Stretching zero-point energy of 3-pyrroline

Consider the 7 bonds to hydrogen of 3-pyrroline (SMILES C1=CCNC1), leaving out all other motion: 1 is N–H (1.016 Å, a = 2.19 Å⁻¹); 2 and 3 are C–H (1.110 Å, a = 2.01 Å⁻¹); 4 and 5 are C–H (1.105 Å, a = 1.98 Å⁻¹); 6 and 7 are C–H (1.093 Å, a = 1.91 Å⁻¹). With Δrᵢ a bond's extension and aᵢ its Morse parameter, let xᵢ = aᵢΔrᵢ ∈ ℝ, pᵢ = −i∂/∂xᵢ and yᵢ = 1 − exp(−xᵢ). Wilson's kinetic matrix and B3LYP/def2-SVP force constants, rounded and without couplings under 0.4%, give symmetric matrices g and f. In cm⁻¹, H = p·gp + y·fy, with

p·gp = 86p₁² + 73.3(p₂² + p₃²) + 71.1(p₄² + p₅²) + 66.1(p₆² + p₇²) − 3(p₂p₄ + p₃p₅),
y·fy = 37100y₁² + 30400(y₂² + y₃²) + 32600(y₄² + y₅²) + 38800(y₆² + y₇²) + 310(y₁y₄ + y₁y₅) + 950(y₂y₄ + y₃y₅).

Bound its lowest eigenvalue E. All claims are about this model, not about experiment.

Bounds, including any figure marked "at least", are rounded outwards (lower ones down, upper ones up); within lower bounds, ε and d·η/2 are rounded up, and the bonds' energies down. The percentages below come from the printed numbers.

Uncoupled, each bond would be a Morse oscillator with energy √(gᵢᵢfᵢᵢ) − gᵢᵢ/4, in all 1764.7251 + 2·1474.4308 + 2·1504.6770 + 2·1584.9368 = 10892.8143. Since |2gᵢⱼpᵢpⱼ| ≤ ε(gᵢᵢpᵢ² + gⱼⱼpⱼ²) for ε = |gᵢⱼ|/√(gᵢᵢgⱼⱼ), and likewise for f, paying for the cross terms leaves the shares (1, 0.979, 0.979, 0.979, 0.979, 1, 1) of the gᵢᵢ and (0.99, 0.984, 0.984, 0.979, 0.979, 1, 1) of the fᵢᵢ. So E ≥ 1755.77 + 2·1447.19 + 2·1473.07 + 2·1584.93 = 10766.15, and with one quantum in bond 2 the next level is at least 13552.9.

Completing a square with any vector field F(x) gives p·gp ≥ div F − F·g⁻¹F. Take F = N(y − η) for a matrix N with diagonal d, so that div F = Σdᵢ(1 − yᵢ), and put η = f⁻¹d/2. What remains is a quadratic form, and

E ≥ tr N − d·η/2 whenever f − Nᵀg⁻¹N ⪰ 0.

For N = diag(1778.9, 1488.2, 1488.2, 1514.2, 1514.2, 1601.4, 1601.4) that matrix has the pivots 304, 172, 172, 83.9, 9.27, 3.00, 3.00, and E ≥ 10986.5 − 124.57. The choice N = √(gf) makes the matrix vanish. Its trace is half the sum of the harmonic frequencies 2983.8, 2983.8, 3045.4, 3045.6, 3202.9, 3202.9, 3572.6, which before their rounding is at least 11018.5783. It has d = (1786.22, 1492.51, 1492.51, 1522.21, 1522.21, 1601.46, 1601.46) and η = (0.0239, 0.0242, 0.0242, 0.0229, 0.0229, 0.0206, 0.0206), whose unrounded values give d·η/2 ≤ 125.3127.

From above, take the product of exp(−bᵢ(1 − mᵢ)xᵢ + bᵢyᵢ), with b = (20.77, 20.37, 20.37, 21.41, 21.41, 24.23, 24.23) and means ⟨y⟩ = m = (0.0239, 0.0242, 0.0242, 0.0229, 0.0229, 0.0206, 0.0206). Its energy is 5384.754 (kinetic) + 5384.162 (variances) + 125.313 (m·fm). Ritz's method multiplies it by polynomials in y. Each distance below is to the best opposite bound, 10893.273598 or 10893.273599, relative to the anharmonic correction 125.3127.

method | bound | distance | time
N diagonal | ≥ 10861.93 | 25% | 30 ms
N on bonds that meet (11 entries) | ≥ 10878.9 | 11% | 30 ms
N full (49 entries) | ≥ 10893.2656 | 0.0064% | 9 ms
degree 0 (1 function) | ≤ 10894.23 | 0.76% | 40 ms
degree 2 (36 functions) | ≤ 10893.290 | 0.013% | 40 ms
degree 4 (330 functions) | ≤ 10893.273617 | 1.5×10⁻⁵% | 50 ms
degree 6 (1716 functions) | ≤ 10893.273599 | 8.0×10⁻⁷% | 100 ms

Temple's inequality, with the variance 0.001659 at degree 6 and the next level's bound 13552.9, gives E ≥ 10893.273598. That beats the full N. So 10893.273598 ≤ E ≤ 10893.273599 for 3-pyrroline, and the uncoupled value is too low by at least 0.45.

Forcing some entries of N to zero, and maximizing its trace again, shows what the 5 kinds of pair with the largest |NᵢⱼNⱼᵢ| are worth; the loss is the fall in the lower bound. Couplings are relative to the geometric mean of the diagonal, and the correlation of the y's is the Ritz state's.

pairs | bonds | in g | in f | correlation | loss
(2,4) (3,5) | C–H, C–H | −0.021 | 0.015 | −0.018 | 17
(1,4) (1,5) | N–H, C–H | 0 | 0.004 | −0.002 | 10
(1,2) (1,3) | N–H, C–H | 0 | 0 | 4×10⁻⁵ | <0.3
(4,5) | C–H, C–H | 0 | 0 | 8×10⁻⁶ | <0.3
(2,5) (3,4) | C–H, C–H | 0 | 0 | −1×10⁻⁷ | <0.3

For other masses, recalculate the full N, and the Ritz value at degree 6 with b and m adapted to the new g. A deuteron on bond 1 makes g₁₁ = 45.92 and 10422.203 ≤ E ≤ 10422.212. A deuteron on bond 2 makes g₂₂ = 39.54 and 10505.058 ≤ E ≤ 10505.067. A deuteron on bond 4 makes g₄₄ = 38.34 and 10496.682 ≤ E ≤ 10496.691. A deuteron on bond 6 makes g₆₆ = 35.61 and 10474.870 ≤ E ≤ 10474.879. In this model deuterium therefore prefers bond 1 (N–H), by at least 52 cm⁻¹.

Gaps and ratios use the printed bounds unless stated. Intermediate decimals and uncertified values are each rounded from full precision. The final lower bound is from Temple's inequality.